Driven two-photon Jaynes–Cummings model with a Kerr term: second level of a sector

A doublet (σz = ±1, σ₊ = σ₋† = |↑⟩⟨↓|) couples to an untruncated oscillator a. In units of a's quantum,
H = a†a + 0.1σz + 0.5a†²a² + 0.3(a²σ₊ + a†²σ₋) + 1.5(σ₊ + σ₋).
Enclose the second-lowest eigenvalue E among the states that H connects to |0,↓⟩ (no quanta).

Bounds are rounded outwards (lower ones down, upper ones up). Gaps come from the printed numbers.

a²σ₊ annihilates |0,↓⟩, and σ₊ and a†²σ₋ alternately generate |0,↓⟩, |0,↑⟩, |2,↓⟩, |2,↑⟩, |4,↓⟩, …. In this chain d(n) = ⟨n|H|n⟩ and β(n) = ⟨n−1|H|n⟩², counting sites from 0.
|2j,↓⟩: d(2j) = 2j − 0.1 + 0.5(2j)(2j−1) = 2j² + j − 0.1, β(2j) = 0.09(2j)(2j−1).
|2j,↑⟩: d(2j+1) = 2j + 0.1 + 0.5(2j)(2j−1) = 2j² + j + 0.1, β(2j+1) = 2.25.
Thus d = −0.1, 0.1, 2.9, 3.1, 9.9, 10.1, 20.9, 21.1, … and β = 0, 2.25, 0.18, 2.25, 1.08, 2.25, 2.7, 2.25, ….

For any weight q > 0, a link can lower the energy by at most qψ(n)² + (β/q)ψ(n−1)², by a completed square. So H ≥ diag R, with R(n) = d(n) − q(n) − β(n+1)/q(n+1) and q(0) = 0. For the tail, q(2j) = 1.5(2j) and q(2j+1) = 1.5 give
R(2j) = 2j² + j − 0.1 − 1.5(2j) − 1.5 = 2j² − 2j − 1.6,
R(2j+1) = 2j² + j + 0.1 − 1.5 − 0.06(2j+1) = 2j² + 0.88j − 1.46.
Beyond site 5, R(n) ≥ R(6) = 10.4 ≥ x = 1.247, so there the pivots of H − x, eliminated inwards by p(n) = d(n) − x − β(n+1)/p(n+1), are at least q(n). From q(6) = 9, rounding down:
p(5): 8.853 − 2.7/9 → 8.553
p(4): 8.653 − 2.25/8.553 → 8.389
p(3): 1.853 − 1.08/8.389 → 1.724
p(2): 1.653 − 2.25/1.724 → 0.347
p(1): −1.147 − 0.18/0.347 → −1.666
p(0): −1.347 + 2.25/1.666 → 0.003
With one negative pivot, Sylvester's law of inertia allows at most one level below x, so E ≥ 1.247.

Cutting the chain after site 5 can only raise each level (Ritz). At x = 1.25, rounding up:
p(5): 8.85 → 8.85
p(4): 8.65 − 2.25/8.85 → 8.396
p(3): 1.85 − 1.08/8.396 → 1.722
p(2): 1.65 − 2.25/1.722 → 0.344
p(1): −1.15 − 0.18/0.344 → −1.673
p(0): −1.35 + 2.25/1.673 → −0.005
Two are negative, so E < 1.25.

Likewise, with more digits and enough sites to converge, for levels 1 to 3:
level | uncoupled | lower | upper
1 | −0.1 | −1.5249 | −1.5248
2 | 0.1 | 1.2483 | 1.2484
3 | 2.9 | 1.6869 | 1.6870
Levels 2 and 3 stay at least 0.438 apart.

Levels 1 to 3 have the mean spacing D ≈ 1.61. Each row is a separate certificate, whose pivots keep more digits than the worked ones.
last site kept | lower (pivots) | upper (chain cut there) | gap/D | time
1 | −1.60 (tail) | 1.51 | 1.9 | 4 ms
2 | 1.15 | 1.44 | 0.18 | 4 ms
3 | 1.235 | 1.276 | 0.025 | 4 ms
4 | 1.2430 | 1.2492 | 0.0039 | 3 ms
6 | 1.2483042 | 1.2483055 | 8.1e-7 | 3 ms
7 | 1.2483053251 | 1.2483053270 | 1.2e-9 | 4 ms
(tail): set by the least R further out.

The uncertified eigenvector's largest weights are 31% on |2,↓⟩, 25% on |0,↓⟩ and 23% on |2,↑⟩, with ⟨a†a⟩ ≈ 1.09 and ⟨σz⟩ ≈ −0.126.